A donor in a prolate valley and a magnetic field

The masses along x, y and z are 1, 1 and 5. In effective atomic units H = ½(p_x + A_x)² + ½(p_y + A_y)² + 0.1p_z² − 1/r, with A = ½(−y, x, 0) for a field B = 1. Enclose E, the lowest level with L_z = m = −2 and odd parity under z → −z, in the 3D continuum.

Bounds are rounded outwards (lower ones down, upper ones up), and each ε up to which W ≥ 0 is proved is rounded down. Gaps and percentages come from the printed numbers.

Without the attraction the spectrum starts at E₀ = 0.5, the lowest Landau level.

Lowering every inverse mass to 0.2 and dropping the harmonic term leaves a Coulomb level with n = 4, so E ≥ −1/(2·0.2·4²) − 1 ≥ −1.1563. The kinetic energy contains 0.1(p_x² + p_y² + p_z²) and 0.4(p_x² + p_y²). Each can take part of the charge, as a Coulomb problem in 3 and 2 dimensions with n ≥ 4 and 5/2. Shares in the ratio 3.2 : 5 give E ≥ −1/16.4 − 1 ≥ −1.0610. From above, the trial function r³ e^(−λr) with nℓ = 4f has ⟨H⟩ = (11/30)λ² − 0.25λ − 1 + 1.875/λ², and λ = 1.6 gives E ≤ 0.2711.

To prove E ≥ ε, show that H − ε has no negative eigenvalue. For a share t of the kinetic energy, write H − ε = [t(p² + λ²)/2 − 1/r] + W. The bracket is diagonal in the Sturmians, which are Coulomb functions with the common exponent λ and ⟨1/r⟩ = 1. Its entries are tλn − 1, with n = radial nodes + ℓ + 1, so only the first few are negative. W is a sum of squares ‖Xψ‖². Projecting each Xψ on a few Sturmians can only lower it, and leaves a finite matrix (Bazley–Fox).

Take t = 0.2, λ = 0.79 and ε = 0.1375, so that W = 0.4|p_x − ip_y − ½i(x − iy)|² + 0.025(x² + y²) + 0.00009 in this sector, where |X|² means X†X. Drop the last term, which is positive. Let c₁ to c₈ be ψ's coefficients on (nℓ) = 4f, 5f, 6f, 6h, 7f, 7h, 8f, 8h. The bracket is nonnegative on all others, and on these it gives
  −0.368c₁² − 0.21c₂² − 0.052c₃² − 0.052c₄² + 0.106c₅² + 0.106c₆² + 0.264c₇² + 0.264c₈².
Projected on n ≤ 6, the term in |p_x − ip_y − ½i(x − iy)|² adds
  6.9208(c₁ − 1.5194c₂ + 0.93243c₃ − 0.74479c₄ − 0.24975c₅ + 0.26047c₆ + 0.024164c₇ − 0.026269c₈)²
  + 7.7126(c₂ − 1.9891c₃ + 0.23427c₄ + 1.2097c₅ − 0.83503c₆ − 0.22819c₇ + 0.24807c₈)².
The term in x² + y² adds
  3.0424(c₁ − (3√2/4)c₂ + (1/2)c₃ − (√5/5)c₄ − (√30/60)c₅ + (√15/30)c₆)²
  + 4.1832(c₂ − √2 c₃ + (4√10/55)c₄ + (√15/5)c₅ − (√30/11)c₆ − 0.15570c₇ + 0.16926c₈)²
  + 2.1731(c₃ − 1.3510c₅ + (2√330/75)c₇)²
  + 2.4892(c₄ − (41√3/90)c₆ + (√78/45)c₈)²
  + 0.66932(c₅ − (2√11/11)c₇)²
  + 1.7139(c₆ − (√26/13)c₈)².
The sum has the diagonal 9.60, 31.1, 47.8, 7.53, 19.0, 10.3, 1.52, 1.22. Eliminating c₈ down to c₁ gives the pivots 1.22, 1.28, 2.51, 3.24, 4.06, 3.09, 1.49, 0.0090. With no negative pivots, E ≥ 0.1375.

Now every square is projected on n ≤ N + 1. The upper bound is Rayleigh–Ritz's on n ≤ N, with its own λ, and both are checked in interval arithmetic.
N | functions | λ | t | lower | upper | gap/binding | seconds, given λ
4 | 1 | 1.9 | 0.092 | 0.1955 | 0.272 | 0.26 | 0.06
5 | 2 | 2.2 | 0.076 | 0.1999 | 0.222 | 0.074 | 0.05
6 | 4 | 1.9 | 0.09 | 0.20136 | 0.2099 | 0.029 | 0.07
8 | 9 | 1.9 | 0.09 | 0.202116 | 0.20297 | 0.0029 | 0.07
10 | 16 | 2.5 | 0.064 | 0.2021515 | 0.202229 | 2.6e-4 | 0.07
13 | 30 | 2.5 | 0.064 | 0.20215589 | 0.2021583 | 8.1e-6 | 0.08
17 | 56 | 3 | 0.049 | 0.202156005 | 0.202156026 | 7.1e-8 | 0.08
The binding energy obeys 0.297843974 ≤ E₀ − E ≤ 0.297843995, and relative gaps use its lower end. The earlier lower bounds fall short of the best upper one by 456% (heaviest mass), 424% (split charge) and 22% (the worked projection).

At N = 10 and ε = 0.2021515, W = 0.468|p_x − ip_y − ½i(x − iy)|² + 0.008(x² + y²) + 0.068p_z² + 0.0018485. Without the term in |p_x − ip_y − ½i(x − iy)|², the bound is 0.103; without x² + y², the bound is 0.157; without p_z², the bound is 0.135.

Keeping only the lowest angular momenta (up to max ℓ + 1 in the projections), at N = 10 and the same λ, with t searched afresh:
max ℓ | its weight in ψ at N = 17 (uncertified) | lower | upper
3 | 0.9857 | 0.2006 | 0.2050
5 | 0.0128 | 0.20200 | 0.20291
7 | 0.0014 | 0.202147 | 0.20227

At N = 10 and λ = 2.5, a small t leaves more Sturmians with tλn < 1, and a large t makes W ≥ 0 fail sooner:
t | 1/(tλ) | W ≥ 0 is proved up to ε = | lower
0.006 | 66.7 | 0.4722 | none found
0.02 | 20.0 | 0.4075 | none found
0.04 | 10.0 | 0.3150 | 0.2021504
0.064 | 6.25 | 0.2040 | 0.2021515
0.12 | 3.33 | −0.0550 | −0.056

The best Ritz function's moments (uncertified), with the first trial's in brackets, are ⟨1/r⟩ ≈ 0.370 (0.400), ⟨x² + y²⟩ ≈ 5.55 (5.86), ⟨z²⟩ ≈ 3.50 (2.93), ⟨p_x² + p_y²⟩ ≈ 1.62 (1.71) and ⟨p_z²⟩ ≈ 0.663 (0.853).

Other levels, bounded the same way:
sector | level | lower | upper | level − E ≥ | ≤
m = 0, even in z | 1 | −0.67653 | −0.67642 | −0.87869 | −0.87857
m = 0, odd in z | 1 | −0.04810 | −0.04808 | −0.25026 | −0.25023
m = −1, even in z | 1 | −0.05750 | −0.05749 | −0.25966 | −0.25964

The sector's lowest level of H + gp_z² is concave in g, and its slope is the mean ⟨p_z²⟩. So the chords between lower bounds at ±g and E ≤ 0.202156026 enclose that mean.
g | lower at g | lower at −g | mean ≥ | ≤
0.03 | 0.219962351 | 0.179361264 | 0.59 | 0.76
0.003 | 0.204120174 | 0.200143613 | 0.654 | 0.671
0.0003 | 0.202354553 | 0.201956976 | 0.6617 | 0.6635